The mixture A₄B₂ in a one-dimensional trap, with Gaussian forces

Four bosons A of mass 6 and two bosons B of mass 1 move in ℝ, each with p²/2m + ½mx² (ħ = ω = 1). A pair at distance r has V = 4 exp(−r²/4) for AA, V = 4 exp(−r²/4) for AB and V = 0 for BB. E is the ground-state energy.

Bounds, including those on the pairs' levels, are rounded outwards (lower ones down, upper ones up). The gap and percentages come from the printed numbers.

The total mass is 24 + 2 = 26. Post's identity makes H − 1/2 a sum of pair terms ½wp² + ½kr² + V, with k = mm′/26 and w = (m + m′)²/(26mm′). Bazley's projection certifies their levels.
pair | number | k | w | √(wk) | first order | level ≥
AA | 6 | 18/13 | 2/13 | 0.4615 | 0.2308 + 3.8431 | 3.9280
AB | 8 | 3/13 | 49/156 | 0.2692 | 0.1346 + 3.5195 | 1.7308
BB | 1 | 1/26 | 2/13 | 0.07692 | 0.0385 + 0 | 0.0384
So E ≥ 0.5 + 6 × 3.9280 + 8 × 1.7308 + 0.0384 = 37.9528.

The internal kinetic energy of A₄ and B₂ can be reshared, since any normalized mix of pᵢ − P/N, pⱼ − P′/N′ and two species' relative momentum is conjugate to r, with P and P′ their total momenta. A share s from N bosons of total mass M gives like pairs w = 4s/M, and n unlike pairs √w = Σ√(s(N − 1)²/Mn) + √((M + M′)²/26MM′n). A gives 0.409 (was 12/13) to AA and 0.591 (was 1/13) to AB; B gives 0.979 (was 12/13) to AB and 0.021 (was 1/13) to BB (0.35 s to optimize).
pair | w, rounded down | √(wk) | first order | level ≥
AA | 0.409 × 1/6 ≥ 0.068166 | 0.3072 | 0.1536 + 3.8935 | 3.8978
AB | [√(0.591 × 3/64) + √(0.979 × 1/16) + √(13/192)]² ≥ 0.45429 | 0.3238 | 0.1619 + 3.4417 | 1.7844
BB | 0.021 × 2 ≥ 0.042000 | 0.04019 | 0.0201 + 0 | 0.0200
Now E ≥ 0.5 + 6 × 3.8978 + 8 × 1.7844 + 0.0200 = 38.1820.

From above take exp(−½Σar²), with a = 0.36 for AA, 0.012 for AB and 0.12 for BB. A pair has ⟨r²⟩ = (1/2)R and ⟨exp(−r²/4)⟩ = (1 + R/4)^(−1/2), where R is its resistance in a network of conductances a. Modes within A have stiffness 4 × 0.36 + 2 × 0.012 = 1.464 and within B have stiffness 4 × 0.012 + 2 × 0.12 = 0.288. Energies are rounded up.
pair | R | (1/4)a(1/m + 1/m′) | (1/4)kR | ⟨V⟩ | all such pairs
AA | 2/1.464 ≈ 1.366 | 0.0300 | 0.4729 | 3.4536 | 23.7390
AB | (3/4)/1.464 + (1/2)/0.288 + 1/0.09600 ≈ 12.665 | 0.0035 | 0.7307 | 1.9597 | 21.5512
BB | 2/0.288 ≈ 6.944 | 0.0600 | 0.0668 | 0 | 0.1268
With the centre of mass, E ≤ 45.9170.

So 38.1820 ≤ E ≤ 45.9170. The gap 7.7350 is 21% of the trial state's Σ|⟨V⟩| = 36.4, and resharing closed 3% of Post's. Gaussians of the unrounded widths overshoot the reshared levels by totals of 0.2471 for AA, 7.3197 for AB and 0.0483 for BB, leaving 0.1199 for the trial state's extra kinetic energy and rounding.

Changing only AB gives:
V for AB | A's share to AB | Post | reshared | upper
−4 exp(−r²/4) | 0.697 | −4.651 | −4.203 | −3.641
2 exp(−r²/4) | 0.488 | 34.964 | 35.091 | 37.286
8 exp(−r²/4) | 0.637 | 40.854 | 41.156 | 59.636